Ground state of 30 particles with the Yukawa repulsion exp(−r)/r in a 2D harmonic trap

30 identical classical particles move in 2 dimensions, each with the energy U = ρ²/2 at distance ρ from the centre. Each of the 435 pairs adds v = exp(−r)/r, with r the straight-line distance. Enclose the lowest energy E₀ over all configurations.

Bounds are rounded outwards (lower ones down, upper ones up). Gaps come from the printed bounds, and shares of the gap are rounded so that they add up.

The tangent in r² at r = 2.2 gives v ≥ 0.13094 − 0.01665r² (rounded outwards). As Σ_pairs r² ≤ 30 Σρ², each particle is left with U − 0.4995ρ² ≥ 0, and E₀ ≥ 56.9. A regular 30-gon at ρ = 2.1 has the distances 0.439, 0.873, 1.298, 1.708, 2.1, 2.469, 2.81, 3.121, 3.398, 3.637, 3.837, 3.994, 4.108, 4.177, 4.2. Unrounded, they give v = 1.468, 0.4782, 0.2104, 0.1061, 0.05831, 0.03431, 0.02142, 0.01413, 0.009843, 0.007237, 0.005619, 0.004611, 0.004001, 0.003674, 0.003570, with U = 2.205, so E₀ ≤ 139.0.

The best of 600 numerical descents (5 mirror lines), with its particles grouped by ρ, and with distances and energies from the unrounded positions:
particles | ρ | azimuths φ (°) | nearest r | ΣU | Σv within
5 | 0.655 | 24 96 168 240 312 | 0.77 | 1.072385 | 4.161792
10 | 1.38 to 1.51 | 24 60 96 132 168 204 240 276 312 348 | 0.86 to 0.9 | 10.480745 | 6.321877
15 | 2.3 to 2.43 | 0 24 48 72 96 120 144 168 192 216 240 264 288 312 336 | 0.92 to 0.96 | 41.090980 | 7.553980
Pairs between rows add 10.294405 (1 with 2), 3.670507 (1 with 3), 13.531237 (2 with 3). The total, verified and rounded up, gives E₀ ≤ 98.1780.

Let K(x, x′) = Σ_m K_m(ρ, ρ′) cos m(φ − φ′). If each K_m is a positive semidefinite form in a few functions of ρ, then Σ_ij K, with i = j included, is a sum of squares. Subtracting it and sharing the one-body terms among the pairs gives E₀ ≥ 435 min [v − 2K(x, x′) + W(x) + W(x′)] with W = [U − K(x, x)]/29. With functions adapted to the trial configuration above, a semidefinite program picks K at sampled positions, and the minimum is then bounded rigorously on small cells, and far out by the growth of U. Its dual, the relaxed optimum, is a pair distribution that no configuration need have. The table gives its (uncertified) particle count and mean ρ in zones cut midway between the rows above. Gaps are relative to 30a|v′(a)| = 25.3, with a = 0.910 the median nearest distance.
functions for m = 0, 1, … | relaxed optimum | lower bound | gap | seconds
4 2 2 1 1 1 | 4.41 at 0.45, 19.36 at 1.6, 6.23 at 2.42 | 82.8 | 61% | 4.2
5 3 3 2 2 2 1 1 | 7.76 at 0.8, 3.52 at 1.31, 18.72 at 2.15 | 91.73 | 25% | 4.7
7 5 4 4 3 3 3 2 2 1 1 1 1 | 4.25 at 0.63, 10.65 at 1.37, 15.1 at 2.3 | 96.77 | 5.6% | 7.2
9 7 7 6 6 5 5 4 4 3 3 3 2 2 2 1 1 1 | 6.23 at 0.72, 9.94 at 1.54, 13.83 at 2.37 | 97.937 | 0.95% | 13
11 9 9 8 8 8 7 7 6 6 5 5 4 4 4 3 3 3 2 2 2 1 1 1 | 5.61 at 0.68, 10.47 at 1.51, 13.92 at 2.37 | 98.0202 | 0.62% | 54

A harmonic costs nothing on a thin ring where its own sum vanishes. On the trial's largest row, the unrounded angles give Σ_ij cos m(φ − φ′) = 0, 0, 0, 0, 0.0008, 0, 0, 0, 0, 0.003, 0, 0, 0, 0 for m = 1 to 14. Of the best kernel's gap of 0.1578 (with shares from unrounded values), 15% is the trial's Σ_ij K, led by m = 0 (12%). Passing from sampled positions to whole cells loses 54%, and the rest is pairs above the minimum.

The number n of particles with ρ < 1.875 is 15 in the trial and 16.08 in the best kernel's relaxed optimum. Once n is fixed, pairs with two, one or no particles there can have separate minima. For n = 15 a new kernel gives 105 × 0.2244597 + 225 × 0.2254951 + 105 × 0.2262043 ≥ 98.0561. One more kernel is made for n = 0 to 14 together and one for n = 16 to 30 together (131 s in all), and each n takes the best bound from any kernel, the earlier ones included:
n | E, at least
0 to 12 | 98.1782
13 | 98.1351
14 | 98.0915
15 | 98.0561
16 | 98.0450
17 | 98.0431
18 | 98.0412
19 | 98.0394
20 | 98.0377
21 | 98.0360
22 | 98.0343
23 | 98.0327
24 | 98.0311
25 | 98.0296
26 | 98.0282
27 | 98.0268
28 | 98.0254
29 | 98.0241
30 | 98.0229
Bounds above 98.1780 rule out all but n = 13 to 30 for a ground state. In all, 98.0229 ≤ E₀ ≤ 98.1780, a gap of 0.61% against the tangent's 163%.